Effective mass along ∇x from the ground state's density, in a monoclinic lattice with space group P2₁/m

In the infinite continuum, H = −∇² + (∇²√ρ)/√ρ has ground state √ρ, where

ρ = 1 − 0.3 C₁ + 0.1 C₂ + 0.4 C₃
C₁ = cos x
C₂ = cos(x − z)
C₃ = sin x sin y

The coordinates are the phases of the reciprocal basis vectors, in which ∇² = ∂x² + 0.5∂x∂z + 1.25∂y² + 1.5∂z². For small k along ∇x the lowest band is φ|k|². Bound φ = m/m*, which is also a mean-field condensate's superfluid fraction at this density.

Bounds are rounded outwards (lower ones down, upper ones up). Percentages come from the printed numbers.

For periodic u, the state √ρ exp(iκ(x + u)) has energy κ²J, where J = ⟨ρ|∇(x + u)|²⟩ is a mean over the cell. The best u is exact to order κ², so φ = min J. Subdividing the cell proves 0.39 ≤ ρ ≤ 1.61, so φ ≥ 0.39. By Cauchy–Schwarz, any conserved current also gives a lower bound. A uniform one gives φ ≥ 1/⟨1/ρ⟩ ≥ 0.90. At fixed x, ρ averages to 1 − 0.3 cos x, so the best u(x) gives the harmonic mean of that, φ ≤ 0.954.

Any u has a residual r = ∇·ρ∇(x + u), and correcting it would lower J by exactly ⟨r (−∇·ρ∇)⁻¹ r⟩. Replacing ρ there by its extremes puts the minimum between J − R/0.39 and J − R/1.61, where R = ⟨r (−∇²)⁻¹ r⟩. These twelve waves are needed, with −∇²f = tf:

wave | t | mean square
f₁ = sin x | 1 | 1/2
f₂ = sin(x − z) | 2 | 1/2
f₃ = cos x sin y | 2.25 | 1/4
f₄ = sin y | 1.25 | 1/2
f₅ = sin z | 1.5 | 1/2
f₆ = sin y cos z | 2.75 | 1/4
f₇ = sin 2x | 4 | 1/2
f₈ = sin(2x − z) | 4.5 | 1/2
f₉ = cos 2x sin y | 5.25 | 1/4
f₁₀ = cos(2x − z) sin y | 5.75 | 1/4
f₁₁ = sin(2x − 2z) | 8 | 1/2
f₁₂ = sin 2x cos 2y | 9 | 1/4

∇x·∇C₁ = −f₁, ∇x·∇C₂ = −0.75 f₂ and ∇x·∇C₃ = f₃. So u = 0 has r = 0.3 f₁ − 0.075 f₂ + 0.4 f₃ and R = 0.3²×(1/2)/1 + 0.075²×(1/2)/2 + 0.4²×(1/4)/2.25 ≈ 0.06418, giving 0.835 ≤ φ ≤ 0.961, which gains nothing from below. Next vary u in f₁, f₂ and f₃.

−∇·(C₁∇f₁) = f₇
−∇·(C₂∇f₁) = (1/8) f₅ + (7/8) f₈
−∇·(C₃∇f₁) = −f₉
−∇·(C₁∇f₂) = −(5/8) f₅ + (11/8) f₈
−∇·(C₂∇f₂) = 2 f₁₁
−∇·(C₃∇f₂) = (5/8) f₆ − (11/8) f₁₀
−∇·(C₁∇f₃) = (5/8) f₄ + (13/8) f₉
−∇·(C₂∇f₃) = (3/4) f₆ + (3/2) f₁₀
−∇·(C₃∇f₃) = (1/2) f₇ − (9/8) f₁₂

With coefficients c₁, c₂ and c₃, J = 1 − 0.3 c₁ + 0.075 c₂ − 0.2 c₃ + 0.5 c₁² + c₂² + 0.5625 c₃². Near its minimum, u = 0.3 f₁ − 0.04 f₂ + 0.18 f₃ has J ≈ 0.93583 and
r = 0.005 f₂ − 0.005 f₃ + 0.03375 f₄ + 0.00375 f₅ − 0.0035 f₆ + 0.054 f₇ − 0.04275 f₈ + 0.20775 f₉ − 0.049 f₁₀ + 0.008 f₁₁ + 0.081 f₁₂.
Then R ≈ 0.00338 (its largest parts being 61% from f₉, 13% from f₄ and 11% from f₇), so 0.9271 ≤ φ ≤ 0.9338. The best u has the symmetry of ∇x·∇ρ, and all such waves up to a cutoff give:

symmetrized waves in u | J ≤ | φ ≥ | φ ≤ | width/(1 − φ) | time
5 with t ≤ 2.25 | 0.9354 | 0.9278 | 0.9336 | 8.5% | 1 ms
11 with t ≤ 4.5 | 0.9348 | 0.9285 | 0.9333 | 7.1% | 0.8 ms
25 with t ≤ 8 | 0.93250 | 0.93156 | 0.93227 | 1.0% | 12 ms
56 with t ≤ 14.75 | 0.932105 | 0.932066 | 0.932096 | 0.044% | 24 ms
124 with t ≤ 26.25 | 0.9320896 | 0.9320857 | 0.9320887 | 0.0044% | 19 ms
274 with t ≤ 46.5 | 0.93208789 | 0.93208783 | 0.93208788 | 7.4×10⁻⁵% | 43 ms

So 1.07286021 ≤ m*/m ≤ 1.07286027. Second order in ρ − 1 gives 1 − 0.06418, which is provably too high, by about 5.5% of 1 − φ. Along ∇y, φ lies in [0.9766, 0.9767], so that direction is lighter. Along ∇z, φ lies in [0.9945, 0.9946], so that direction is lighter.

Changing the modulation gives:

ρ | second order | certified φ
1 − 0.15 C₁ + 0.05 C₂ + 0.2 C₃ | 0.9840 | [0.9837, 0.9838]
1 + 0.1 C₂ + 0.4 C₃ | 0.9808 | [0.9803, 0.9804]
1 − 0.3 C₁ + 0.4 C₃ | 0.9372 | [0.9338, 0.9339]
1 − 0.3 C₁ + 0.1 C₂ | 0.9536 | [0.9523, 0.9524]